One- and two-photon Jaynes–Cummings model with a Kerr term: lowest level of a sector

A doublet (σz = ±1, σ₊ = σ₋† = |↑⟩⟨↓|) couples to an untruncated oscillator a. In units of a's quantum,
H = a†a + σz + 0.5a†²a² + 0.2(a²σ₊ + a†²σ₋) + 0.6(aσ₊ + a†σ₋).
Enclose the lowest energy E among the states that H connects to |1,↓⟩ (one quantum).

Bounds are rounded outwards (lower ones down, upper ones up). Gaps, misses and percentage errors come from the printed numbers.

a²σ₊ annihilates |1,↓⟩, and aσ₊ and a†²σ₋ alternately generate |1,↓⟩, |0,↑⟩, |2,↓⟩, |1,↑⟩, |3,↓⟩, …. In this chain d(n) = ⟨n|H|n⟩ and β(n) = ⟨n−1|H|n⟩², counting sites from 0.
|j+1,↓⟩: d(2j) = (j+1) − 1 + 0.5j(j+1) = 0.5j² + 1.5j, β(2j) = 0.04j(j+1).
|j,↑⟩: d(2j+1) = 0.5j² + 0.5j + 1, β(2j+1) = 0.36(j+1).
Thus d = 0, 1, 2, 2, 5, 4, 9, 7, … and β = 0, 0.36, 0.08, 0.72, 0.24, 1.08, 0.48, 1.44, ….

For any weight q > 0, a link can lower the energy by at most qψ(n)² + (β/q)ψ(n−1)², by a completed square. So H ≥ diag R, with R(n) = d(n) − q(n) − β(n+1)/q(n+1) and q(0) = 0. The weights q(2j) = j+1 and q(2j+1) = j+1 give, for n ≥ 1,
R(2j) = 0.5j² + 1.5j − (j+1) − 0.36 = 0.5j² + 0.5j − 1.36,
R(2j+1) = 0.5j² + 0.5j + 1 − (j+1) − 0.04(j+1) = 0.5j² − 0.54j − 0.04.
So R = −0.36, −0.04, −0.36, −0.08, 1.64, … and E ≥ R(0) = −0.36.

Now keep sites 0 to 3 exact. For the tail, q(2j) = 0.8(j+1) and q(2j+1) = 0.8(j+1) give, for n ≥ 1,
R(2j) = 0.5j² + 1.5j − 0.8(j+1) − 0.45 = 0.5j² + 0.7j − 1.25,
R(2j+1) = 0.5j² + 0.5j + 1 − 0.8(j+1) − 0.05(j+1) = 0.5j² − 0.35j + 0.15.
Beyond site 3, R(n) ≥ R(5) = 1.45 ≥ x = −0.2887, so there the pivots of H − x, eliminated inwards by p(n) = d(n) − x − β(n+1)/p(n+1), are at least q(n). From q(4) = 2.4, rounding down:
p(3): 2.2887 − 0.24/2.4 → 2.1887
p(2): 2.2887 − 0.72/2.1887 → 1.9597
p(1): 1.2887 − 0.08/1.9597 → 1.2478
p(0): 0.2887 − 0.36/1.2478 → 0.0001
All are positive, so E ≥ −0.2887. The state ψ = (50, −24, 3, −1) has Σψ² = 3086 and Σdψ² = 576 + 18 + 2 = 596, and the links subtract 2(1200√0.36 + 72√0.08 + 3√0.72) ≥ 1485.82, so ⟨H⟩ ≤ (596 − 1485.82)/3086 ≤ −0.2883.

The coupling lowers the level by S = d(0) − E ≈ 0.289. Each row is a separate certificate, whose pivots keep more digits than the worked ones.
last site kept | lower (pivots) | upper (chain cut there) | gap/S | time
1 | −0.2903 | −0.2810 | 0.032 | 4 ms
2 | −0.2891 | −0.2874 | 0.0059 | 4 ms
3 | −0.288530 | −0.288474 | 1.9e-4 | 4 ms
4 | −0.2885013 | −0.2884988 | 8.7e-6 | 5 ms
5 | −0.288500179 | −0.288500130 | 1.7e-7 | 4 ms

The bound −0.36 misses by 25% of S, of which 84% is ⟨R⟩ − R(0) and 16% the dropped squares. Uncertified, ⟨a†a⟩ ≈ 0.817 and ⟨σz⟩ ≈ −0.625.

Second-order perturbation theory about site 0 gives 0 − 0.36/1 ≈ −0.360, which is too low by 25% of S. Fourth order adds (0.36/1²)(0.36/1 − 0.08/2) ≈ 0.115, and the sum, −0.245, is too high by 15% of S.

With the couplings scaled by λ, new round weights, and the miss and S taken from each row's upper bound:
λ | bound from the least R | E | its miss/S
0.25 | −0.022500 | [−0.022069, −0.022068] | 2.0%
0.5 | −0.09000 | [−0.08382, −0.08381] | 7.4%
1.5 | −0.675 | [−0.555, −0.554] | 22%
2 | −1.152 | [−0.859, −0.858] | 34%
3 | −2.025 | [−1.563, −1.562] | 30%